Weighted clusters for the spin-1 bilinear-biquadratic model on an eight-coordinated hexagonal net, J = (−1, −1), b = 1.5

Spins 1 sit on an infinite eight-coordinated hexagonal net. Its 3D cell has three sites (A1 to A3), and A2(0,1,0) is A2 shifted by (0,1,0) cells. Each cell's twelve bonds form two symmetry classes:
class 1, J₁ = −1: A1–A2, A1–A2(0,1,0), A1–A3, A1–A3(1,1,0), A2–A3(0,0,1), A2–A3(1,0,1) (making a connected net)
class 2, J₂ = −1: A1–A2(−1,−1,0), A1–A2(1,2,0), A1–A3(−1,0,0), A1–A3(2,1,0), A2–A3(0,1,1), A2–A3(1,−1,1) (making separate nets)
H = Σ J [Sᵢ·Sⱼ + b (Sᵢ·Sⱼ)²] counts each bond once, with b = 1.5 and ħ = 1. Bound the ground-state energy per site, e.

Bounds are rounded outwards (lower ones down, upper ones up), and a tiny safety margin can shift even round values. Gaps and percentages come from the printed numbers.

Let c₁, c₂ be the means of ⟨S·S⟩ over each class and q₁, q₂ those of ⟨(S·S)²⟩ over each class. Then e = −2c₁ − 2c₂ − 3q₁ − 3q₂. One bond has S·S = −2, −1, 1 at total spin 0, 1, 2, with levels −4, −0.5, −2.5. Term by term, e ≥ −4 × 4 = −16.0000.

Any state bounds e from above. These repeat a unit along the given cell vectors, perhaps with commuting or disjoint gates on top, so that interval arithmetic can evaluate them on the infinite lattice.
optimized unit | repeated by | e ≤
three unentangled spins | (1,0,0) (0,1,0) (0,0,1) | −12 + 10⁻⁶
one 9-site cluster | (1,3,0) (1,0,0) (0,0,1) | −12.0334
one 10-site and one 8-site cluster joined by six 3-site gates | (2,0,0) (1,3,0) (0,0,1) | −12.0502

For Anderson's cluster bound, spread one cell's total couplings, −6 for c₁, −6 for c₂, −9 for q₁ and −9 for q₂, over the matching terms in a cluster, to make an operator W. Averaged over its symmetry copies, ⟨W⟩ = 3e in the ground state, so e ≥ λ/3 for its lowest eigenvalue λ. The weights can be tuned, and other terms added with weights that cancel over equivalent places, since neither changes that average. These are six of 50 clusters tried with tuned weights, each the best trade-off of bound and simplicity in its size range, except V, picked as a weaker contrast:
I, a class-2 bond with two of its 14 neighbours: A1, A2(−1,−1,0), A2, A3
II, A1 with four of its eight neighbours: A1, A2, A2(0,1,0), A2(−1,−1,0), A2(1,2,0)
III, A1 with six of its eight neighbours: A1, A2, A2(0,1,0), A3, A3(1,1,0), A2(−1,−1,0), A2(1,2,0)
IV, a class-2 bond with six of its 14 neighbours: A1, A2(−1,−1,0), A1(−1,−1,0), A3, A2(0,1,0), A2, A1(−1,−2,0), A2(1,2,0)
V, a square with four of its 23 neighbours: A1, A3, A1(−2,−1,0), A3(−1,0,0), A1(−1,0,0), A1(−1,−1,0), A3(1,1,0), A3(−2,−1,0)
VI, A1 with six of its eight neighbours and two further sites: A1, A2, A2(0,1,0), A3, A3(1,1,0), A2(−1,−1,0), A2(1,2,0), A1(1,1,0), A1(−1,−1,0)

The table has certified lower bounds on e, with the number of free weights in brackets. The gap is from a row's best bound to the best trial state's energy, relative to 4.0502, that state's depth below the infinite-temperature energy −8.
cluster | sites | bonds by class | equal weights | tuned weights | added pair terms | added four-site terms | gap | seconds
I | 4 | 2+1 | −13.4495 | −13.4495 (2) | none free | none free | 35% | <0.1
II | 5 | 2+2 | −12.8730 | none free | none free | none free | 20% | <0.1
III | 7 | 4+2 | −12.6551 | −12.6551 (2) | −12.6477 (4) | none free | 15% | 0.2
IV | 8 | 6+4 | −12.8671 | −12.6670 (16) | −12.6501 (24) | −12.6501 (36) | 15% | 4
V | 8 | 6+4 | −13.0865 | −12.9519 (6) | −12.8929 (10) | none free | 21% | 1
VI | 9 | 8+4 | −12.7652 | −12.5715 (8) | −12.5612 (12) | not run | 13% | 3
On VI, tuned weights close 27% of the gap from −12.7652 and added pair terms 1.4%. The 7 sites of III beat the 8 of V by 0.2452.

Number the sites of III from 1 to 7. Equal weights put −1.5 for c₁ on 1–2, 1–3, 1–4, 1–5; −3 for c₂ on 1–6, 1–7; −2.25 for q₁ on 1–2, 1–3, 1–4, 1–5; −4.5 for q₂ on 1–6, 1–7. For total Sᶻ = 0, 1, 2, 3, 4, W's lowest levels are −37.9651, −37.9651, −37.1199, −37.1199, −35.2354, and no other sector goes below the least of them. Interval Cholesky factorization proves W ≥ −37.9651, so e ≥ −12.6551.

The best lower bound is the table's entry for VI with added pair terms, whose certificate isn't printed. So −12.5612 ≤ e ≤ −12.0502, which is 0.0502 to 0.5612 below the unentangled state's −12. Diagonalizing 12 sites with periods (2,0,0) (0,2,0) (0,0,1) gives an uncertified −12.3871.
uncertified mean | optimum of cluster VI | best trial state | difference × coefficient in e
c₁ | −0.2165 | −0.0559 | −0.3212
c₂ | −0.4490 | −0.0440 | −0.8100
q₁ | 2.1892 | 2.0480 | 0.4236
q₂ | 2.4416 | 2.0354 | 1.2186
The last column adds up to 0.5110, which is cluster VI's gap.

Retuning cluster III, without added terms, at other values of b gives these bounds, beside its uncertified means:
b | e ≥ | c₁ | c₂ | q₁ | q₂
0 | −4.0001 | 1.00 | 1.00 | 1.00 | 1.00
0.5 | −6.0001 | 1.00 | 1.00 | 1.00 | 1.00
1 | −8.0001 | 0.26 | 0.26 | 1.74 | 1.74
2 | −17.3792 | −0.22 | −0.57 | 2.18 | 2.56
2.5 | −22.1269 | −0.20 | −0.62 | 2.15 | 2.60
3.5 | −31.6509 | −0.19 | −0.67 | 2.12 | 2.64
Used as a trial state at another b, the original ground state has energy e + (−2q₁ − 2q₂)(b − 1.5), which can't be below that row's bound. Since e ≤ −12.0502, b = 3.5 gives 2q₁ + 2q₂ ≤ (−31.6509 + 12.0502)/(−2) ≤ 9.801 and b = 1 gives 2q₁ + 2q₂ ≥ (−8.0001 + 12.0502)/0.5 ≥ 8.100.